Six spin-polarized electrons on Haldane's sphere at 2l = 26 with Coulomb repulsion

N = 6 spin-polarized electrons share the 27 orbitals of one Landau level on a sphere, a finite shell with l = 13. That is one flux quantum above the value 2l = 5 N − 5 of Laughlin's ν = 1/5 state. With n_m the number of pairs of angular momentum 2l − m (m odd), and Haldane's pseudopotentials V_m as coefficients,
H = 0.4633 n₁ + 0.2953 n₃ + 0.2373 n₅ + 0.2063 n₇ + 0.1868 n₉ + 0.1733 n₁₁ + 0.1636 n₁₃ + 0.1565 n₁₅ + 0.1511 n₁₇ + 0.1472 n₁₉ + 0.1444 n₂₁ + 0.1425 n₂₃ + 0.1415 n₂₅.
These are the rounded values for 1/r (in units of e²/εℓ) in the n = 0 Landau level, with r the chord in magnetic lengths ℓ and radius √13. There is no neutralizing background. Bound the ground-state energy E.

Bounds are rounded outwards (lower ones down, upper ones up), and the certificate's constant down. Gaps come from the printed numbers, and the shares of the excess are rounded to sum to 100%.

The 13 numbers n_m ≥ 0 sum to 15. Spread evenly over the pair states they give 3.580, the mean energy of all 296,010 states. The occupations 100000000001111000000000001 of the L_z orbitals give E ≤ 3.060. An unrestricted determinant (0.1 s) gives E ≤ 2.934. The best vector in 6,698 occupation states (0.4 s) gives E ≤ 2.885. Gaps to the best upper bound are given as shares of the 0.695 gained below that mean.

Minimizing ⟨H⟩ over mean n_m, under conditions that every state obeys, bounds E from below. The rank-k density multipole has the square G_k = 6 + 2 Σ R_k(m) n_m ≥ 0, where the 6j symbol in R_k(m) = 27(−1)^m{13 13 26−m; 13 13 k} makes it a polynomial in x = (26 − m)(27 − m)/364 − 1: R₁ = x, R₂ = (1092 x² + 3 x − 364)/725.
With G₁ alone, the minimum 2.756 has n₉ = 128/11 and n₁₁ = 37/11, where R₁ ≈ −0.159, −0.341 and G₁ = 0. Dually, with rounded multipliers, every V_m ≥ 0.1986 + 0.0745 R₁, and Σ R_k n_m ≥ −3, so E ≥ 15·0.1986 − 3·0.0745 ≥ 2.755.
With G₁ and G₂ alone, the minimum 2.846 has n₇ ≈ 9.15, n₉ ≈ 2.89 and n₂₅ ≈ 2.96, where R₂ ≈ −0.499, −0.464, 0.984 and G₁ = G₂ = 0. Dually, again with rounded multipliers, every V_m ≥ 0.2151 + 0.1004 R₁ + 0.0266 R₂, so E ≥ 15·0.2151 − 3·0.1270 ≥ 2.845.
Each row gives the bound, and the multipole that its minimum violates most, both from unrounded n_m.
conditions | E ≥ | gap | worst multipole | time
G_k, k ≤ 1 | 2.756 | 19% | G₂ = −7.0 | <1 ms
G_k, k ≤ 2 | 2.846 | 5.6% | G₁₁ = −1.1 | <1 ms
G_k, k ≤ 3 | 2.846 | 5.6% | G₁₁ = −1.1 | <1 ms
G_k, k ≤ 4 | 2.846 | 5.6% | G₁₁ = −1.1 | <1 ms
G_k, k ≤ 5 | 2.846 | 5.6% | G₁₁ = −1.1 | <1 ms
G_k, k ≤ 6 | 2.846 | 5.6% | G₁₁ = −1.1 | 1 ms
G_k, k ≤ 8 | 2.846 | 5.6% | G₁₁ = −0.51 | 1 ms
G_k, k ≤ 10 | 2.846 | 5.6% | G₁₁ = −0.51 | 2 ms
G_k, k ≤ 12 | 2.846 | 5.6% | all ≥ 0 | 3 ms
Onsager's choice, subtracting the potential's own multipole expansion, gives 1.142 (gap 251%).

A rounded certificate for the full linear program subtracts
0.0509 G₁ + 0.0139 G₂ + 0.0002 G₁₁
from H, leaving the constant −0.39000 and pair energies ≥ 0.21565. So E ≥ 15·0.21565 − 0.39000 ≥ 2.844. The best trial state's excess of 0.041 over that sits, by unrounded values, in n₅ (38%), G₂ (20%), n₃ (11%), G₁ (8%), n₁₁ (5%) and n₁₃ (3%), with the other 15% in smaller terms. The unrounded certificate, which isn't printed, proves the stronger 2.846.

For cubic O, O†O + OO† has no three-body part, so it constrains the n_m too. Its positivity for O = a†a†a† (T1: 35 blocks up to 5×5, 60 ms) leaves the bound as it is. Adding O = a†a†a (T2: 39 blocks up to 13×13, 0.2 s) gives 2.869 (gap 2.3%). In all, 2.869 ≤ E ≤ 2.885, with the lower bound from the run with T2, whose own certificate isn't printed.

The mean n_m for m ≤ 19 at each optimum, and the structure factor from all the unrounded n_m (uncertified):
m | x | spread evenly | linear program | + T1, T2 | best trial
1 | 0.79 | 2.18 | 0 | 0.00 | 0.0001
3 | 0.52 | 2.01 | 0 | 0.00 | 0.14
5 | 0.27 | 1.84 | 0 | 2.39 | 3.00
7 | 0.04 | 1.67 | 9.22 | 5.30 | 4.10
9 | −0.16 | 1.50 | 2.79 | 2.63 | 2.65
11 | −0.34 | 1.32 | 0 | 1.26 | 1.27
13 | −0.50 | 1.15 | 0 | 0.30 | 0.57
15 | −0.64 | 0.98 | 0 | 0.00 | 0.33
17 | −0.75 | 0.81 | 0 | 0.20 | 0.35
19 | −0.85 | 0.64 | 0 | 0.54 | 0.54
G_k/6 for k = 1, …, 12, linear program: 0, 0, 0.05, 3.30, 0.26, 0.70, 0.05, 2.46, 0.83, 1.01, 0, 1.43.
+ T1, T2: 0.00, 0.06, 0.36, 2.42, 0.83, 0.66, 0.77, 1.18, 1.16, 0.98, 0.90, 1.02.
Best trial: 0.01, 0.10, 0.46, 2.12, 0.93, 0.82, 0.76, 1.07, 1.07, 1.06, 1.04, 1.03.

Adding ⟨H⟩ ≤ 2.885 and extremizing each quantity proves that every ground state has ⟨n₁⟩ ≤ 0.12, ⟨n₃⟩ ≤ 0.79, 7.10 ≤ ⟨G₄⟩ ≤ 16.24 and G₁ ≤ 0.272. As L(L + 1) = 182 G₁, its angular momentum is L ≤ 6, out of a possible 63.